Bounds on the charge dispersion of a superconducting island with Josephson energy −30 cos φ + 5 cos 2φ − 0.6 cos 3φ + 2.4 cos 6φ

A superconducting island has H = 4(n − g)² + V in units of its charging energy e²/2C, with V = −30 cos φ + 5 cos 2φ − 0.6 cos 3φ + 2.4 cos 6φ. The phase φ has period 2π, and n = −i d/dφ counts Cooper pairs, with no cut-off. The offset charge is g. V has local minima of −26.2 at φ ≈ ±0.441; a local maximum of −23.2 at φ = 0; a local maximum of 38.0 at φ = π. Bound the charge dispersion, Δ, which is the ground energy at g = ½ minus that at g = 0.

Bounds, including derived ones, are rounded outwards (lower ones down, upper ones up). The relative width of Δ's interval comes from the printed numbers.

Gauging g away makes ψ periodic at g = 0 and antiperiodic at g = ½. Let E₀ be the lowest periodic level, and E₊ and E₋ the lowest even and odd antiperiodic ones, so that Δ = min(E₊, E₋) − E₀. In z = cos φ, V = 76.8z⁶ − 115.2z⁴ − 2.4z³ + 53.2z² − 28.2z − 7.4. Each of these states has the sign of a known function G, so μₜ = ∫zᵗ Gψ dφ are moments of a positive measure (Handy and Bessis). Write (H − E)Gh = GR, with primes for d/dz. Then ∫GRψ = 0 for h = zᵗ is their recursion, and their Hankel minors are nonnegative.
For E₀, with G = 1 and μ₀ = 1:
  R = (4z² − 4)h″ + 4zh′ + (76.8z⁶ − 115.2z⁴ − 2.4z³ + 53.2z² − 28.2z − 7.4 − E)h
  76.8μₜ₊₆ − 115.2μₜ₊₄ − 2.4μₜ₊₃ + 53.2μₜ₊₂ − 28.2μₜ₊₁ + [0.2(20t² − 37) − E]μₜ − 4t(t − 1)μₜ₋₂ = 0
  μ₆ = (37 + 5E + 141μ₁ − 266μ₂ + 12μ₃ + 576μ₄)/384
  μ₇ = (17μ₁ + 5Eμ₁ + 141μ₂ − 266μ₃ + 12μ₄ + 576μ₅)/384
  μ₈ = (191 + 15E + 423μ₁ − 884μ₂ + 10Eμ₂ + 318μ₃ + 1196μ₄ + 24μ₅)/768
  μ₄μ₆ − μ₅² = (37μ₄ + 5Eμ₄ + 141μ₁μ₄ − 266μ₂μ₄ + 12μ₃μ₄ + 576μ₄² − 384μ₅²)/384 ≥ 0
For E₊, with G = cos(φ/2) and μ₀ = 1:
  R = (4z² − 4)h″ + (8z − 4)h′ + (76.8z⁶ − 115.2z⁴ − 2.4z³ + 53.2z² − 28.2z − 6.4 − E)h
  76.8μₜ₊₆ − 115.2μₜ₊₄ − 2.4μₜ₊₃ + 53.2μₜ₊₂ − 28.2μₜ₊₁ + [0.8(5t² + 5t − 8) − E]μₜ − 4tμₜ₋₁ − 4t(t − 1)μₜ₋₂ = 0
  μ₆ = (32 + 5E + 141μ₁ − 266μ₂ + 12μ₃ + 576μ₄)/384
  μ₇ = (20 − 8μ₁ + 5Eμ₁ + 141μ₂ − 266μ₃ + 12μ₄ + 576μ₅)/384
  μ₈ = (176 + 15E + 503μ₁ − 974μ₂ + 10Eμ₂ + 318μ₃ + 1196μ₄ + 24μ₅)/768
  μ₄μ₆ − μ₅² = (32μ₄ + 5Eμ₄ + 141μ₁μ₄ − 266μ₂μ₄ + 12μ₃μ₄ + 576μ₄² − 384μ₅²)/384 ≥ 0
For E₋, with G = sin(φ/2) and μ₀ = 1:
  R = (4z² − 4)h″ + (8z + 4)h′ + (76.8z⁶ − 115.2z⁴ − 2.4z³ + 53.2z² − 28.2z − 6.4 − E)h
  76.8μₜ₊₆ − 115.2μₜ₊₄ − 2.4μₜ₊₃ + 53.2μₜ₊₂ − 28.2μₜ₊₁ + [0.8(5t² + 5t − 8) − E]μₜ + 4tμₜ₋₁ − 4t(t − 1)μₜ₋₂ = 0
  μ₆ = (32 + 5E + 141μ₁ − 266μ₂ + 12μ₃ + 576μ₄)/384
  μ₇ = (−20 − 8μ₁ + 5Eμ₁ + 141μ₂ − 266μ₃ + 12μ₄ + 576μ₅)/384
  μ₈ = (176 + 15E + 343μ₁ − 974μ₂ + 10Eμ₂ + 318μ₃ + 1196μ₄ + 24μ₅)/768
  μ₄μ₆ − μ₅² = (32μ₄ + 5Eμ₄ + 141μ₁μ₄ − 266μ₂μ₄ + 12μ₃μ₄ + 576μ₄² − 384μ₅²)/384 ≥ 0

An h with R > 0 contradicts this, and so excludes E. For G = 1 and E = −17,
  h = z⁴ − 50z³ − 100z² − 160z − 20
  h′ = 4z³ − 150z² − 200z − 160
  h″ = 12z² − 300z − 200
  R = 76.8z¹⁰ − 3840z⁹ − 7795.2z⁸ − 6530.4z⁷ + 10157.2z⁶ + 15983.8z⁵ − 1148.4z⁴ − 7924z³ + 840z² − 412z + 608
R is positive for −1 < z < 1. Here h changes sign at z ≈ −0.136. Kept only where h < 0, so that hR < 0, the test function is a trial state of energy below E, so E₀ < −17.
For G = cos(φ/2) and E = −23,
  h = −z⁴ + 300z² + 300z + 300
  h′ = −4z³ + 600z + 300
  h″ = −12z² + 600
  R = −76.8z¹⁰ + 23155.2z⁸ + 23042.4z⁷ − 11573.2z⁶ − 35251.8z⁵ − 19416.6z⁴ + 6796z³ + 19728z² − 3480z + 1380
R is positive for −1 < z < 1, with minimum 320 at z ≈ 0.873. As h > 0 too, the local energy E + R/h exceeds E, and E₊ > −23 (Barta).
The table has the best bounds found as more moments are used, each with an exactly checked h. Diagonalization guides the search for E.

moments up to | E₀ | E₊ | E₋ | Δ | seconds
z⁶ | [−26.3, 38.1] | [−25.3, 39.3] | [−25.4, 39.2] | ≤ 65.5 | 0.09
z⁸ | [−22.5, −16.8] | [−22.4, −17.4] | [−12.6, −5.0] | ≤ 5.1 | 0.1
z¹⁰ | [−22.3, −17.7] | [−22.1, −18.0] | [−10.1, −6.2] | ≤ 4.3 | 0.1
z¹² | [−20.6, −19.3] | [−20.34, −19.67] | [−9.6, −7.1] | ≤ 0.93 | 0.2
z¹⁶ | [−20.004, −19.969] | [−19.999, −19.973] | [−8.617, −8.598] | ≤ 0.031 | 0.3
z²⁰ | [−19.98672, −19.98659] | [−19.986606, −19.986517] | [−8.60672, −8.60617] | ≤ 0.000203 | 0.4
z²⁴ | [−19.9866564, −19.9866465] | [−19.9865637, −19.9865592] | [−8.606437, −8.606420] | [0.0000828, 0.0000972] | 0.7
z²⁸ | [−19.986651484, −19.986651421] | [−19.986561364, −19.986561320] | [−8.606429354, −8.606429327] | [0.000090057, 0.000090164] | 1

The last interval for Δ has a width of 0.0012 times its midpoint. At g = ½ the ground state is even about φ = 0 in this gauge, and the first excitation energy lies in [11.380131966, 11.380132037].

The same method gives Δ as the capacitance is scaled, with V and the unit of energy kept. The factors 2 and 3 were not tried, as diagonalization gives too small a Δ there.

factor | Δ
0.5 | [0.0063207, 0.0063251]
1 | [0.000090057, 0.000090164]